Matching powers in a factorization for a sech-type well on the line

(a) A particle on the line has H = −d²/dx² + V with V = 4 sech²x − (27/4) sech⁴x − (9/4) sech⁶x (ħ²/2m = 1). E₀ is its lowest energy. Choose the factorization so as to cancel as much of V as possible. Does it give E₀ exactly?
(b) As in (a), with V = (13/4) sech²x − (33/4) sech⁴x − (9/4) sech⁶x.

Bounds are rounded outwards (lower ones down, upper ones up). Gaps and percentages come from the rounded numbers as printed.

(a) The ground state has no node, so work among even states. Put y = sech²x ∈ (0, 1], so that y′ = −2y tanh x, tanh²x = 1 − y and V = 4y − 27y²/4 − 9y³/4.

For real W(x), integrating ‖ψ′ + Wψ‖² by parts gives H = A†A + U, with A = d/dx + W and U = V + W′ − W². As A†A ≥ 0, E₀ ≥ inf U, and a number lies under U if the difference can be written with no negative term. Take W = (b + ay) tanh x, and cancel the coefficients in U of
  y³: a² − 9/4 = 0, take a = 3/2
  y²: −a² + 2ab + 3a − 27/4 = 3b − 9/2 = 0, so b = 3/2

With W = (3/2 + 3y/2) tanh x,
  W′ = 9y²/2 − 3y/2 and W² = 9/4 + 9y/4 − 9y²/4 − 9y³/4
  U = y/4 − 9/4
  U + 9/4 = y/4 ≥ 0
so E₀ ≥ −9/4 = −2.25, though not with equality, as U isn't constant.

It pays to cancel less. For W = (7/5 + 31y/20) tanh x,
  W′ = 93y²/20 − 17y/10 and W² = 49/25 + 119y/50 − 31y²/16 − 961y³/400
  U = −49/25 − 2y/25 − 13y²/80 + 61y³/400
  U + 103/50 = 1/10 − 2y/25 − 13y²/80 + 61y³/400 = (y − 5/6)²(11/120 + 61y/400) + (157/4320 − 53y/1600) ≥ 0
so E₀ ≥ −103/50 = −2.06.

Upper bound. The mean energy of any trial state is at least E₀. The state ψ = (sech x)^a has ⟨yⁿ⁺¹⟩/⟨yⁿ⟩ = 2(a + n)/(2a + 2n + 1), and kinetic energy a²/(2a + 1). So ⟨H⟩ = a²/(2a + 1) + 8a/(2a + 1) − 27a(a + 1)/((2a + 1)(2a + 3)) − 18a(a + 1)(a + 2)/((2a + 1)(2a + 3)(2a + 5)), which has a minimum near a = 2.42, and a = 5/2 gives E₀ ≤ 25/24 + 10/3 − 315/64 − 189/128 = −259/128 < −2.0234.

A more flexible state does better. Take ψ = (1 + 3y/2)φ with φ = (sech x)^(3/2), so that ψ′/φ = (−3/2 − 21y/4) tanh x. Averaging over the normalized φ², ⟨yⁿ⁺¹⟩/⟨yⁿ⟩ = (2n + 3)/(2(n + 2)), so ⟨y⟩ = 3/4, ⟨y²⟩ = 5/8, ⟨y³⟩ = 35/64, ⟨y⁴⟩ = 63/128 and ⟨y⁵⟩ = 231/512. Then
  norm = ⟨1 + 3y + 9y²/4⟩ = 1 + 9/4 + 45/32 = 149/32
  kinetic = ⟨9/4 + 27y/2 + 189y²/16 − 441y³/16⟩ = 9/4 + 81/8 + 945/128 − 15435/1024 = 4797/1024
  potential = ⟨4y + 21y²/4 − 27y³/2 − 351y⁴/16 − 81y⁵/16⟩ = 3 + 105/32 − 945/128 − 22113/2048 − 18711/8192 = −116187/8192
and E₀ ≤ (4797/1024 − 116187/8192)/(149/32) < −2.0399.

So −2.0600 ≤ E₀ ≤ −2.0399, a gap of 0.98% of the binding energy. Numerically (uncertified) E₀ ≈ −2.04378. On the same scale the lower bounds −2.2500 and −2.0600 miss it by 10% and 0.79%, and the upper bounds −2.0234 and −2.0399 by 1.0% and 0.19%.

(b) Put y = sech²x ∈ (0, 1], so that y′ = −2y tanh x, tanh²x = 1 − y and V = 13y/4 − 33y²/4 − 9y³/4.

Take W = (b + ay) tanh x, and cancel the coefficients in U of
  y³: a² − 9/4 = 0, take a = 3/2
  y²: −a² + 2ab + 3a − 33/4 = 3b − 6 = 0, so b = 2

With W = (2 + 3y/2) tanh x,
  W′ = 9y²/2 − y and W² = 4 + 2y − 15y²/4 − 9y³/4
  U = y/4 − 4
  U + 4 = y/4 ≥ 0
so E₀ ≥ −4, though not with equality, as U isn't constant.

It pays to cancel less. For W = (39/20 + 3y/2) tanh x,
  W′ = 9y²/2 − 21y/20 and W² = 1521/400 + 819y/400 − 18y²/5 − 9y³/4
  U = −1521/400 + 61y/400 − 3y²/20
  U + 1521/400 = 61y/400 − 3y²/20 = y(61/400 − 3y/20) ≥ 0
so E₀ ≥ −1521/400 = −3.8025.

Upper bound. The state ψ = (sech x)^a has ⟨yⁿ⁺¹⟩/⟨yⁿ⟩ = 2(a + n)/(2a + 2n + 1), and kinetic energy a²/(2a + 1). So ⟨H⟩ = a²/(2a + 1) + 13a/(2(2a + 1)) − 33a(a + 1)/((2a + 1)(2a + 3)) − 18a(a + 1)(a + 2)/((2a + 1)(2a + 3)(2a + 5)), which has a minimum near a = 2.99, and a = 3 gives E₀ ≤ 9/7 + 39/14 − 44/7 − 120/77 = −83/22 < −3.7727.

A more flexible state does better. Take ψ = (1 + 3y/2)φ with φ = sech²x, so that ψ′/φ = (−2 − 6y) tanh x. Averaging over the normalized φ², ⟨yⁿ⁺¹⟩/⟨yⁿ⟩ = 2(n + 2)/(2n + 5), so ⟨y⟩ = 4/5, ⟨y²⟩ = 24/35, ⟨y³⟩ = 64/105, ⟨y⁴⟩ = 128/231 and ⟨y⁵⟩ = 512/1001. Then
  norm = ⟨1 + 3y + 9y²/4⟩ = 1 + 12/5 + 54/35 = 173/35
  kinetic = ⟨4 + 20y + 12y² − 36y³⟩ = 4 + 16 + 288/35 − 768/35 = 44/7
  potential = ⟨13y/4 + 3y²/2 − 315y³/16 − 405y⁴/16 − 81y⁵/16⟩ = 13/5 + 36/35 − 12 − 1080/77 − 2592/1001 = −11369/455
and E₀ ≤ (44/7 − 11369/455)/(173/35) = −8509/2249 < −3.7834.

So −3.8025 ≤ E₀ ≤ −3.7834, a gap of 0.55% of the zero-point energy (3.46). Numerically (uncertified) E₀ ≈ −3.78624. On the same scale the lower bounds −4.0000 and −3.8025 miss it by 6.2% and 0.47%, and the upper bounds −3.7727 and −3.7834 by 0.39% and 0.082%.